Ten quantum particles joined as a tree with four leaves: bounds from springs

Ten distinguishable particles of mass 1 move in the two-dimensional continuum at zero total momentum. They are bonded along 1–2, 1–3, 2–7, 3–4, 4–5, 4–6, 7–8, 8–9, 8–10, and H = Σpᵢ²/2mᵢ + Σ_bonds v(r), with ħ = 1. Bound the ground-state energy E for v = −1/r and v = r.

Bounds are rounded outwards (lower ones down, upper ones up), and the constants in their formulas in the safe direction. Percentages come from the printed numbers.

If the kinetic energy is at least Σap², with each p conjugate to its bond, then E is at least the sum of the lowest levels e(a) of ap² + v. The naive split divides each particle's 1/2m equally among its bonds. Any springs kr²/2 on the bonds give a split that wastes nothing: if their ground state has ⟨r²⟩ = D on a bond, then a = kD²/2 and p = Σₗ⟨rₗ·r⟩pₗ/⟨r²⟩ (optimized Hall–Post). In the tables D, a and e are rounded down in turn, and sums count each bond of a row. For k = 1 the normal modes' z = ω² solve (z − 1)²(z³ − 7z² + 13z − 5)(z⁴ − 9z³ + 25z² − 21z + 2) = 0, and are 0.109, 0.519, 1, 1, 1.30, 2.31, 3.32, 4.17, 4.28, so Σω = ΣD ≈ 11.64.
bonds | naive a | D | a
1–2 | 1/4 + 1/4 = 1/2 | 1.276915 | 0.815255
1–3, 2–7 | 1/4 + 1/4 = 1/2 | 1.275669 | 0.813665
3–4, 7–8 | 1/4 + 1/6 = 5/12 | 1.249477 | 0.780596
4–5, 4–6, 8–9, 8–10 | 1/6 + 1/2 = 2/3 | 1.328290 | 0.882177

For v = −1/r, scaling gives e(a) = −1/a. The best springs obey k ∝ 1/D^(3/2), solved by iteration (0.1 s) and rounded.
bond | naive e | e at k = 1 | tuned k | D | a | e
1–2 | −2.0000 | −1.2267 | 0.94 | 1.3159 | 0.8138 | −1.2289
1–3 (×2) | −2.0000 | −1.2291 | 0.95 | 1.3080 | 0.8126 | −1.2307
3–4 (×2) | −2.4000 | −1.2811 | 1 | 1.2634 | 0.7980 | −1.2532
4–5 (×4) | −1.5000 | −1.1336 | 0.76 | 1.5158 | 0.8731 | −1.1454
Summing over bonds gives E ≥ −16.8000 (naive), −10.7815 (k = 1) and −10.7783 (tuned k). Parabolas α + 0.246 kr²/2 that touch v lie above it, so envelope theory gives Σα + Σω ≤ −8.0791 + 10.8574 × √0.246, and E ≤ −2.6940. A Gaussian with variances sD has ⟨H⟩ ≤ 2.7144/s − 9.5861/√s, so E ≤ −8.4634 at s = 0.321. Write it as exp(−ρ²/4s). Any function of this hyperradius ρ sees at most −0.60320∇² − 38.947/ρ in 18 dimensions, the operator that reproduces those terms, so E ≤ −8.7013. On a tree, a product of two-body ground states has no cross terms, so E ≤ 9 e(1) ≤ −9.0000.
Thus −10.7783 ≤ E ≤ −9.0000. Relative to the best upper bound, the three splits fall short by 87%, 20% and 20%, and the envelope misses by 70%. Tuning the springs closes under 1% of the gap left at k = 1.

For v = r, scaling gives e(a) ≥ 1.73721 a^(1/3). The best springs obey k ∝ 1/√D, solved by iteration (0.1 s) and rounded.
bond | naive e | e at k = 1 | tuned k | D | a | e
1–2 | 1.378 | 1.62286 | 0.99 | 1.283297 | 0.815191 | 1.62282
1–3 (×2) | 1.378 | 1.62181 | 0.99 | 1.281806 | 0.813298 | 1.62156
3–4 (×2) | 1.297 | 1.59953 | 1 | 1.251692 | 0.783366 | 1.60142
4–5 (×4) | 1.517 | 1.66611 | 0.96 | 1.354699 | 0.880900 | 1.66530
Summing over bonds gives E ≥ 12.796 (naive), 14.72998 (k = 1) and 14.72998 (tuned k). Parabolas α + 0.861 kr²/2 that touch v lie above it, so envelope theory gives Σα + Σω ≤ 5.341 + 11.514 × √0.861, and E ≤ 16.025. A Gaussian with variances sD has ⟨H⟩ ≤ 2.8785/s + 12.898 √s, so E ≤ 14.786 at s = 0.584. Functions of its hyperradius see at most −0.63967∇² + 3.0826 ρ in 18 dimensions, so E ≤ 14.777. On a tree, a product of two-body ground states has no cross terms, so E ≤ 9 e(1) ≤ 15.635, as e(1) ≤ 1.73722.
Thus 14.72998 ≤ E ≤ 14.777. Relative to the best upper bound, the three splits fall short by 13%, 0.32% and 0.32%, and the envelope misses by 8.4%. After rounding, tuning the springs gains nothing.